Replacing the long-range repulsion in an acyclic C₁₁H₁₃ radical by a short-range lower bound

The molecule is C₁₁H₁₃, with the SMILES [CH2]C(=CC=CC=C)C(=C)C=C. Its 11 carbons, numbered in that order, have one π orbital each, and the 10 bonds are 1–2–…–7, 8–9, 10–11, 2–8 and 8–10. The Hamiltonian is H = −t Σ hᵢⱼ + U Σ nᵢ↑nᵢ↓ + Σ Vᵢⱼ(nᵢ − 1)(nⱼ − 1), where hᵢⱼ = Σσ (c†ᵢσ cⱼσ + h.c.) hops along a bond. Here t = 2.4 eV and U = 11.26 eV. The geometry is idealized as flat, with bonds of 1.4 Å and 120° angles; 8–2–3–4, 1–2–8–9, 2–3–4–5, 3–4–5–6, 4–5–6–7 and 2–8–10–11 are trans. The last sum has each pair of atoms once. At r Å apart, Vᵢⱼ is Ohno's form U/√(1 + (Ur/14.4)²) rounded to 0.01 eV, which at the shortest distances gives 7.59 eV at 1.40 Å, 5.25 eV at 2.425 Å and 4.68 eV at 2.80 Å.

E₀ is the lowest energy of this finite Pariser–Parr–Pople model with 11 π electrons. How much of the repulsion can a short-range model keep, while staying below it as an operator?

Bounds are rounded outwards (lower ones down, upper ones up), and the uniform repulsion W is rounded down. Errors come from the printed numbers.

Up to one-body terms the repulsion is ½Σᵢⱼ Vᵢⱼnᵢnⱼ, with Vᵢᵢ = U. Some of its rows are:
atom 1: 11.26, 7.59, 5.25, 4.68, 3.28, 2.77, 2.20, 5.25, 3.67, 4.68, 3.28
atom 2: 7.59, 11.26, 7.59, 5.25, 3.67, 2.87, 2.31, 7.59, 5.25, 5.25, 3.67
atom 3: 5.25, 7.59, 11.26, 7.59, 5.25, 3.67, 2.87, 5.25, 4.68, 3.67, 2.87
atom 4: 4.68, 5.25, 7.59, 11.26, 7.59, 5.25, 3.67, 3.67, 3.28, 2.87, 2.31
atom 5: 3.28, 3.67, 5.25, 7.59, 11.26, 7.59, 5.25, 2.87, 2.77, 2.31, 1.95
atom 6: 2.77, 2.87, 3.67, 5.25, 7.59, 11.26, 7.59, 2.31, 2.20, 1.95, 1.67

Put xᵢ = nᵢ − 1, so that Σxᵢ = 0; all eigenvalues below are on such neutral vectors. If V − W is positive semidefinite on them, dropping ½x·(V − W)x can only lower the energy. This is Onsager's argument, and it leaves the repulsion W and a one-body potential. The simpler model's ground state, tried in the full H, also gives an upper bound. A uniform on-site W can be as large as V's least eigenvalue, 1.798 eV, whose charge pattern is (0.23, −0.57, 0.32, −0.17, 0.05, −0.004, −0.01, 0.57, −0.23, −0.31, 0.12). With W = 1.79 eV, the dropped term's mean in H's numerical ground state is spread over V's eigenvectors as follows.

eigenvalue v | ⟨x²⟩ along it | ½(v − 1.79)⟨x²⟩
1.798 | 0.6719 | 0.003
2.411 | 0.6297 | 0.196
2.677 | 0.5843 | 0.259
3.392 | 0.5329 | 0.427
4.421 | 0.4953 | 0.652
4.971 | 0.3458 | 0.550
7.717 | 0.1745 | 0.517
7.949 | 0.1731 | 0.533
12.939 | 0.0808 | 0.450
21.777 | 0.0334 | 0.334

A small semidefinite program then chooses, for each of three ranges, a W that is positive semidefinite on neutral vectors and makes that mean nearly least, and V − W ⪰ 0 is checked exactly after rounding. The table has each entry where some W isn't 0.

atom or pair | V | W on-site | W up to one bond | W up to two bonds
1 | 11.26 | 5.13 | 4.60 | 6.19
2 | 11.26 | −0.02 | 2.92 | 5.66
3 | 11.26 | 2.88 | 4.25 | 4.84
4 | 11.26 | 1.31 | 3.98 | 4.71
5 | 11.26 | 3.23 | 3.27 | 7.33
6 | 11.26 | 1.41 | 4.32 | 7.91
7 | 11.26 | 5.08 | 6.60 | 8.87
8 | 11.26 | 1.46 | 3.29 | 5.58
9 | 11.26 | 3.24 | 4.98 | 4.82
10 | 11.26 | 0.62 | 4.88 | 4.39
11 | 11.26 | 4.98 | 6.15 | 6.95
1–2 | 7.59 | 0 | 0.51 | 2.53
2–3 | 7.59 | 0 | 1.07 | 2.14
2–8 | 7.59 | 0 | 0.73 | 2.53
3–4 | 7.59 | 0 | 1.21 | 1.64
4–5 | 7.59 | 0 | 0.83 | 2.57
5–6 | 7.59 | 0 | 0.65 | 4.14
6–7 | 7.59 | 0 | 2.17 | 4.83
8–9 | 7.59 | 0 | 0.83 | 1.74
8–10 | 7.59 | 0 | 1.18 | 1.94
10–11 | 7.59 | 0 | 2.12 | 2.26
1–3 | 5.25 | 0 | 0 | 0.63
1–8 | 5.25 | 0 | 0 | 0.94
2–4 | 5.25 | 0 | 0 | 0.27
2–9 | 5.25 | 0 | 0 | 0.50
2–10 | 5.25 | 0 | 0 | 0.33
3–5 | 5.25 | 0 | 0 | 0.74
3–8 | 5.25 | 0 | 0 | 0.50
4–6 | 5.25 | 0 | 0 | 0.80
5–7 | 5.25 | 0 | 0 | 2.44
8–11 | 5.25 | 0 | 0 | 0.76
9–10 | 5.25 | 0 | 0 | −0.31

Each interacting model's energy is certified by Barta's inequality in Lieb's cone of spin-reflection-positive states, in about 3.6 s. The best determinant found gives −20.266 eV, which is 1.522 eV above the last row's upper bound. Errors are measured from that bound, as shares of this correlation energy.

W | largest eigenvalue of V − W | dropped term's mean in H's state | Σ⟨nᵢ↑nᵢ↓⟩ in the simpler model | E₀ ≥ | E₀ ≤ | lower bound's error
none (Hartree) | 21.78 | 7.251 | 2.69 | −30.975 | −19.510 | 604%
uniform on-site | 19.99 | 3.921 | 2.33 | −26.488 | −20.757 | 309%
on-site | 19.29 | 2.648 | 2.11 | −24.910 | −21.153 | 205%
up to one bond | 15.19 | 1.252 | 1.99 | −23.190 | −21.596 | 92%
up to two bonds | 9.59 | 0.662 | 1.93 | −22.490 | −21.743 | 46%
all of V | 0.00 | 0.000 | 1.86 | −21.789 | −21.788 | –

Cutting V off in the fluctuations x, while keeping the one-body potential, isn't safe. Taking U alone or U and the bonds' Vᵢⱼ as W leaves least eigenvalues of −9.46 and −10.39 eV in V − W, and gives energies of about −12.447 and −24.056 eV, the first of which is above E₀.